Delsarte–Yudin bounds for 24 particles on a circle with the attractive–repulsive power law r⁶ − 10r²

N = 24 classical particles lie on the unit circle in ℝ², and r is the chord between two. The energy E sums r⁶ − 10r² over all 276 pairs, and E₀ is its minimum. Particles may coincide.

Bounds are rounded outwards (lower ones down, upper ones up). Gaps and the slack on the trial come from the printed bounds, and shares of the slack are rounded so that they add up.

Write r⁶ − 10r² as f(t), with t = x·y = 1 − r²/2. For a pair at the angle θ put P_k(t) = cos kθ. By the addition theorem, each structure factor S_k = 1 + (1/12) Σ_pairs P_k(t) is a sum of squares. For h = Σ c_k P_k,
E = 288 c₀ − 12 h(1) + Σ_pairs (f − h) + 12 Σ_(k≥1) c_k S_k,
so E₀ ≥ 288 c₀ − 12 h(1) if h ≤ f and c₁, c₂, … ≥ 0. Numerically f = −10.0 P₁ + 12.0 P₂ − 2.00 P₃. The negative P₁ term rules out h = f.

Linear programs find h, and interval arithmetic proves h ≤ f. The dual optimum (uncertified) gives a particle w partners at each contact point t, and its first negative S_k shows the least degree worth trying next.
degree | t (w) with w ≥ 0.01 | f(t) | lower bound | next S_k ≤ −0.002 (k ≤ 30) | seconds
1 | 0.087 (23) | −12.172 | −3360 | S₂ = −22 | 0.04
2 | 0.225 (12.6), 1 (10.4) | −11.776, 0 | −1786.2 | S₇ = −1.3 | 0.02
7 | 0.174 (12.4), 1 (10.6) | −12.012, 0 | −1783.7 | – | 0.04

The best of 300 descents puts the particles on 2 sites, to within r = 0.02: 2 sites holding 12. Pairs of sites lie at t = 0.087 (×1). Its S_k start 13, 0.18, 8.9, 23, 17, 1.6. Its verified energy gives −1783.7 ≤ E₀ ≤ −1752.7. Random positions average 0, so the correlation energy (the amount that the upper bound saves) is 1753. Relative to the correlation energy, the gap is 92% at degree 1, 1.9% at 2 and 1.8% at 7.

A short certificate is exactly
h = −6.204 + 6.2 P₂,
with h ≤ f proved on 11 subintervals. It has h(1) = −0.004 against f(1) = 0, so E₀ ≥ −1786.8. Its slack on the trial is 34.1. From unrounded values, S₂ supplies 39.9% of that. The table shares out the rest, assigning the trial's pairs to the nearest local minimum of f − h.
t | P₂ | f | h | pairs | share of slack
0.225 | −0.899 | −11.776 | −11.776 | 144 | 58.5%
1 | 1 | 0 | −0.004 | 132 | 1.6%

The same h gives E₀ ≥ −3.102N² + 0.002N for every N.
N | lower | trial's sites × occupancy | upper
22 | −1501.4 | 2×11 | −1472.7
23 | −1641.0 | 1×12 + 1×11 | −1606.6
24 | −1786.8 | 2×12 | −1752.7
25 | −1938.7 | 1×13 + 1×12 | −1898.7
26 | −2096.9 | 2×13 | −2057.0

Must particles come close? If all pairs have r ≥ r₀, h ≤ f is only needed there, and degree 30 gives E ≥ −1783.2 for r₀ = 0.02, E ≥ −1780.5 for r₀ = 0.05 and E ≥ −1732.6 for r₀ = 0.1. The last exceeds the upper bound, so every ground state has a pair with r < 0.1.